Lehmann's and Ritz's bounds from two functions for a particle on the 4-sphere

(a) A particle on the unit 4-sphere has H = −∇² + V with V = (1/2) cos θ + 4 cos²θ (ħ²/2m = 1), where θ is the angle from a pole. E₀ < E₁ < … are its levels among functions of θ alone. Enclose E₀ and E₁ with 2 × 2 matrices.
(b) As in (a), with V = cos θ + 4 cos²θ.

Bounds, including those on roots, are rounded outwards (lower ones down, upper ones up). Percentage gaps come from the rounded numbers as printed.

(a) Here ∇²ψ = ψ″ + 3ψ′ cot θ, with weight sin³θ. With c = cos θ ∈ [−1, 1], V = 4c² + c/2.

Without V, level n is n(n + 3). Since
  V + 1/64 = 4c² + c/2 + 1/64 = 4(c + 1/16)² ≥ 0
min–max gives E₂ ≥ 10 − 1/64 = 639/64 > 39/4.

Put K = H − 39/4, and take χ₁ = 1 and χ₂ = c. Then Kχ₁ = 4c² + c/2 − 39/4 and Kχ₂ = 4c³ + c²/2 − 23c/4. Averaging over the normalized measure, ⟨cⁿ⁺²⟩/⟨cⁿ⟩ = (n + 1)/(n + 5) and odd moments vanish, so ⟨c²⟩ = 1/5, ⟨c⁴⟩ = 3/35 and ⟨c⁶⟩ = 1/21. Then
  A₁₁ = (χ₁, Kχ₁) = ⟨4c² + c/2 − 39/4⟩ = 4/5 − 39/4 = −179/20
  A₁₂ = (χ₁, Kχ₂) = ⟨4c³ + c²/2 − 23c/4⟩ = 1/10
  A₂₂ = (χ₂, Kχ₂) = ⟨4c⁴ + c³/2 − 23c²/4⟩ = 12/35 − 23/20 = −113/140
  B₁₁ = (Kχ₁, Kχ₁) = ⟨16c⁴ + 4c³ − 311c²/4 − 39c/4 + 1521/16⟩ = 48/35 − 311/20 + 1521/16 = 9059/112
  B₁₂ = (Kχ₁, Kχ₂) = ⟨16c⁵ + 4c⁴ − 247c³/4 − 31c²/4 + 897c/16⟩ = 12/35 − 31/20 = −169/140
  B₂₂ = (Kχ₂, Kχ₂) = ⟨16c⁶ + 4c⁵ − 183c⁴/4 − 23c³/4 + 529c²/16⟩ = 16/21 − 549/140 + 529/80 = 5801/1680
and the overlaps are S = [[1, 0], [0, 1/5]]. A is negative definite, with determinant 20199/2800.

Write E = 39/4 − s. Ritz's det(A + sS) = 0 is 560s² − 7272s + 20199 = 0, with roots of at least 8.96 and 4.025. Lehmann's det(B + sA) = 0 is 6786864s² − 90267496s + 261385367 = 0, with roots of at most 9.04 and 4.261. The latter is Ritz's method for 1/K on the vectors Kχ, and gives lower bounds on E₀ and E₁, since K has no third negative level.

So 0.710 ≤ E₀ ≤ 0.790 and 5.489 ≤ E₁ ≤ 5.725, gaps of 1.6% and 4.8% of the numerical spacing. The uncertified numerical values are 0.7255 and 5.6525.

(b) With c = cos θ ∈ [−1, 1], V = 4c² + c.

Without V, level n is n(n + 3). Since
  V + 1/16 = 4c² + c + 1/16 = 4(c + 1/8)² ≥ 0
min–max gives E₂ ≥ 10 − 1/16 = 159/16 > 29/3.

Put K = H − 29/3, and take χ₁ = 1 and χ₂ = c. Then Kχ₁ = 4c² + c − 29/3 and Kχ₂ = 4c³ + c² − 17c/3. Averaging over the normalized measure, ⟨cⁿ⁺²⟩/⟨cⁿ⟩ = (n + 1)/(n + 5) and odd moments vanish, so ⟨c²⟩ = 1/5, ⟨c⁴⟩ = 3/35 and ⟨c⁶⟩ = 1/21. Then
  A₁₁ = (χ₁, Kχ₁) = ⟨4c² + c − 29/3⟩ = 4/5 − 29/3 = −133/15
  A₁₂ = (χ₁, Kχ₂) = ⟨4c³ + c² − 17c/3⟩ = 1/5
  A₂₂ = (χ₂, Kχ₂) = ⟨4c⁴ + c³ − 17c²/3⟩ = 12/35 − 17/15 = −83/105
  B₁₁ = (Kχ₁, Kχ₁) = ⟨16c⁴ + 8c³ − 229c²/3 − 58c/3 + 841/9⟩ = 48/35 − 229/15 + 841/9 = 25058/315
  B₁₂ = (Kχ₁, Kχ₂) = ⟨16c⁵ + 8c⁴ − 181c³/3 − 46c²/3 + 493c/9⟩ = 24/35 − 46/15 = −50/21
  B₂₂ = (Kχ₂, Kχ₂) = ⟨16c⁶ + 8c⁵ − 133c⁴/3 − 34c³/3 + 289c²/9⟩ = 16/21 − 19/5 + 289/45 = 1066/315
and the overlaps are S = [[1, 0], [0, 1/5]]. A is negative definite, with determinant 1568/225.

Write E = 29/3 − s. Ritz's det(A + sS) = 0 is 315s² − 4038s + 10976 = 0, with roots of at least 8.907 and 3.912. Lehmann's det(B + sA) = 0 is 86436s² − 1140285s + 3268666 = 0, with roots of at most 8.983 and 4.211.

So 0.683 ≤ E₀ ≤ 0.760 and 5.455 ≤ E₁ ≤ 5.755, gaps of 1.6% and 6.1% of the numerical spacing. The uncertified numerical values are 0.6999 and 5.6505.